Sum-rule bounds on the π polarizability of nitroethylene

Nitroethylene, C₂H₃NO₂, is the planar all-trans zigzag CH₂–CH(NO₂), numbered 1 to 2 in that order, with N3(O4, O5) on C2. Its chain bonds lie in the yz plane at ±30° to +y, with the even atoms towards +z, and all its angles are 120°, with the zigzag continued by the NO₂ on C2. It has C1–C2 = 1.33, C2–N3 = 1.45, N3–O4 = 1.23 and C–H = 1.09 Å. Ĥ is the Coulomb Hamiltonian of 6 π electrons (32 more are frozen) in 5 orbitals: π₁² π₂² π₃² of Hartree–Fock (RHF) in cc-pVDZ, and the 2 virtual π combinations closest to the STO-3G space. Its rounded integrals define a finite-basis problem, not the continuum one. Energies are in Eh, with totals counted from E(RHF) = −281.519 Eh. The Fock levels are π₁ −0.714 (53% on N3), π₂ −0.441 (53% on O5), π₃ −0.435 (46% on C2), π₄ 0.111 (31% on N3) and π₅ 0.276 (40% on C2). Percentages are uncertified weights of orbitals on atoms and, below, of vectors in excitations i → a of the RHF determinant (only the largest are listed).

ψ is the lowest of 50 ¹A′ states (in Cs). An excited state n, at ω above it, has strength s = |⟨n|Y|ψ⟩|², where Y sums the electrons' coordinates. Bound α_yy = 2Σs/ω, and likewise α_zz, in atomic units, from the sums m_k = Σsωᵏ, which are expectation values in ψ, and a sharp floor under ω. Bounds are rounded outwards. Widths are taken from the printed bounds; other table entries, intermediate steps and diagnostics use unrounded values.

Y takes ψ into 49 excited ¹A′ states, as 36% π₂ → π₄, 33% π₃ → π₄ and 14% π₃ → π₅. The lowest (39% π₂ → π₄) has ω ≥ Δ = 0.300. Both ψ and Δ come from an untimed diagonalization, and are then verified. The sums are m₀ = 3.26348, m₁ = 1.32051, m₂ = 0.564701 and m₃ = 0.262299. Putting every ω at Δ gives Unsöld's α_yy ≤ 2m₀/Δ = 6.5270/0.300 ≈ 21.8. The mean is a₁ = m₁/m₀ = 0.40463, so by convexity α_yy ≥ 6.5270/0.40463 ≈ 16.1. With the variance b₁² = m₂/m₀ − a₁² ≈ 0.00931, the worst case is a 2×2 matrix with elements a₁, b₁ and a* that has one level at Δ. That needs a* = 0.300 + 0.00931/(0.40463 − 0.300) ≈ 0.3890, so α_yy ≤ 6.5270/(0.40463 − 0.00931/0.3890) ≈ 17.2. From m₃ the true element is a₂ ≈ 0.7082, and 6.5270/(0.40463 − 0.00931/0.7082) ≈ 16.67 is a lower bound again. In general the sums through m_2k fix k Lanczos steps, and α_yy = 2m₀/(a₁ − b₁²/(a₂ − b₂²/…)). As the derivatives of 1/ω alternate in sign, this is too low when cut off after a_k (Gauss), and too high when closed by the a* that puts a pole at Δ (Radau):
k | a_k | b_k | a* | α_yy ≥ | ≤ | width/middle
1 | 0.4046 | 0.09648 | 0.3890 | 16.1 | 17.2 | 6.6%
2 | 0.7082 | 0.2290 | 0.4643 | 16.67 | 16.78 | 0.66%
3 | 0.9394 | 0.3848 | 0.6116 | 16.720 | 16.739 | 0.11%
4 | 1.220 | 0.4745 | 0.6699 | 16.7280 | 16.7318 | 0.023%

The 4 steps take 0.4 ms. At k = 2, Gauss puts the rounded strengths 3.009 at 0.377 and 0.255 at 0.736, and Radau 0.732 at 0.300, 2.426 at 0.416 and 0.106 at 0.861. The uncertified spectrum's main lines are 2.09 at 0.361 (59% π₃ → π₄), 0.337 at 0.376 (31% π₂ → π₅) and 0.422 at 0.495 (44% π₃ → π₅). Radau's pole at Δ gives 29% of its bound, but the real level only 2.5% of α_yy. The upper side has 46% of the unrounded slack. The oscillator strengths sum to 2m₁ = 2.64, against 6 active electrons.

Z takes ψ into 49 excited ¹A′ states, as 47% π₂ → π₄, 27% π₃ → π₅ and 5.7% π₂ → π₅. The lowest (39% π₂ → π₄) has ω ≥ Δ = 0.300. Here m₀ = 2.676, so α_zz ≤ 5.352/0.300 ≈ 17.9, and then:
k | a_k | b_k | a* | α_zz ≥ | ≤ | width/middle
1 | 0.4042 | 0.1148 | 0.4264 | 13.2 | 14.4 | 8.7%
2 | 0.6586 | 0.2832 | 0.6455 | 13.93 | 14.11 | 1.3%
3 | 0.9068 | 0.3105 | 0.6691 | 14.043 | 14.070 | 0.19%

By each table's last row, the difference α_yy − α_zz lies in [2.6580, 2.6888], and its sign is settled at k = 1. At a frequency ν < 0.300, 2/ω becomes 1/(ω − ν) + 1/(ω + ν). At k = 4, the ν² coefficient of α_yy lies in [117.17, 117.71], and α_yy(ν) in:
ν | k = 1 | k = 2 | k = 4
0.09 | [16.9, 18.4] | [17.65, 17.84] | [17.7371, 17.7468]
0.18 | [20.1, 23.9] | [21.44, 22.22] | [21.716, 21.792]
0.27 | [29.0, 62.9] | [33.6, 46.1] | [35.4, 38.2]

Changing C2–N3 from 1.45 Å, with new orbitals:
C2–N3 | Δ | m₀ | a₁ | b₁ | α_yy at k = 1 | at k = 4
1.30 Å | 0.269 | 3.666 | 0.3759 | 0.0981 | [19.5, 21.1] | [20.3241, 20.3315]
1.60 Å | 0.323 | 2.990 | 0.4268 | 0.0946 | [14.01, 14.77] | [14.4856, 14.4883]
1.70 Å | 0.333 | 2.863 | 0.4377 | 0.0938 | [13.08, 13.75] | [13.5140, 13.5162]

So α_yy falls at each step from 1.30 Å to 1.70 Å.